10 repelling beads joined by 14 springs

Classical beads a to j move in three dimensions. Each of the springs ab, ad, aj, bc, cd, ch, cj, de, ef, eh, ei, fg, gh, gi has the energy r²/2, and each of the 45 pairs of beads adds 1/r, r being their distance. Springs can cross. Enclose the lowest energy E₀.

Bounds are rounded outwards (lower ones down, upper ones up), the best c down, and energies in other dimensions up. Unless stated otherwise, gaps come from the printed bounds.

For any w > 0, 1/r ≥ m(w) − wr²/2 with m = (3/2)w^(1/3), and equality at w = 1/r³. Giving each pair a weight w leaves Σ m(w) plus a quadratic form in the positions, with the matrix Ω = L − L(w), where L is the springs' graph Laplacian and L(w) that of the weights. So Ω ⪰ 0 proves E₀ ≥ Σ m(w).

Equal weights. The degrees are 3, 2, 4, 3, 4, 2, 3, 3, 2, 2, and det(λ − L) = λ(λ − 2)²(λ − 4)(λ³ − 8λ² + 16λ − 6)(λ³ − 12λ² + 44λ − 50). Its lowest nonzero root, 0.48586, must cover the eigenvalue 10w of L(w), so w = 0.04858 (rounded down) and E₀ ≥ 24.62.

Paths. There are 14, 16, 10, 5 pairs at graph distances D = 1, 2, 3, 4. Try w = c/D³. By Cauchy–Schwarz a pair's r² is at most D times the sum of r² along a shortest path, so it loads each spring there by c/D², shared equally among such paths. The loads, divided by c, are
ch de: 1 + 4/4 + 5/9 + (5/2)/16 = 2.7118
ad gh: 1 + (7/3)/4 + (19/6)/9 + (5/3)/16 = 2.0394
bc cj ef ei: 1 + (7/3)/4 + (23/12)/9 + (5/3)/16 = 1.9005
cd eh: 1 + (7/3)/4 + (11/6)/9 + (7/6)/16 = 1.86
ab aj fg gi: 1 + (4/3)/4 + (7/12)/9 + (2/3)/16 = 1.4398
Loads up to 1 keep Ω ⪰ 0, so c ≈ 0.3688. The unrounded c gives m ≈ 1.0757, 0.5378, 0.3586, 0.2689 and E₀ ≥ 28.59. Testing Ω directly allows c = 0.4919, for 31.47.

Free weights. E is convex in the Gram matrix of the beads, so its minimum in 9 dimensions is easy to find, and its unrounded distances give the best w, here rounded down.
pairs | D | r | w | m | r in 3D
ab aj fg gi | 1 | 1.130 | 0.693 | 1.32740 | 1.13
ad gh | 1 | 1.363 | 0.395 | 1.10059 | 1.36
bc cj ef ei | 1 | 1.305 | 0.45 | 1.14946 | 1.30
cd eh | 1 | 1.181 | 0.606 | 1.26935 | 1.18
ch de | 1 | 1.560 | 0.263 | 0.96104 | 1.56
ac eg | 2 | 1.398 | 0.366 | 1.07296 | 1.40
ae cg | 2 | 2.911 | 0.0405 | 0.51512 | 2.91
bd dj fh hi | 2 | 1.881 | 0.15 | 0.79699 | 1.88
bh df di hj | 2 | 2.730 | 0.0491 | 0.54927 | 2.73
bj fi | 2 | 1.507 | 0.292 | 0.99514 | 1.50
ce | 2 | 2.166 | 0.0984 | 0.69251 | 2.17
dh | 2 | 1.723 | 0.195 | 0.86983 | 1.72
af ai bg gj | 3 | 4.039 | 0.0151 | 0.37075 | 4.04
ah dg | 3 | 2.776 | 0.0467 | 0.54017 | 2.78
be cf ci ej | 3 | 3.186 | 0.0309 | 0.47070 | 3.19
ag | 4 | 4.020 | 0.0153 | 0.37238 | 4.02
bf bi fj ij | 4 | 4.229 | 0.0132 | 0.35450 | 4.09–4.36
Ω has the diagonal 0.72, 0.294, 1.664, 1.096, 1.664, 0.294, 0.72, 1.096, 0.294, 0.294, and exact elimination finds only the positive pivots 0.720, 0.163, 0.524, 0.285, 0.547, 0.003, 0.02, 0.004, 0.0005. So E₀ ≥ 34.919. Weights of 14 digits (<0.01 s) give 34.9321, and with the best of 150 descents in 3D,
34.9321 ≤ E₀ ≤ 34.9337.

Relative to the upper bound, the gap is 30% with equal weights, 18% with paths, 9.9% with the best c and 0.0046% with free weights. The relaxed optimum spans 4 dimensions (numerically), with Σx² = 26.5, 2.19, 1.14, 1.14 along its principal axes. The trial has Σx² = 26.5, 2.26, 2.19. Of the gap, from unrounded values, under 0.1% is the quadratic form Ω, and the tangents lose over 99.9%, led by the row of bf (99.7%). The best energies found in 1D (39.9111) and in 2D (35.8656) obey the same bound.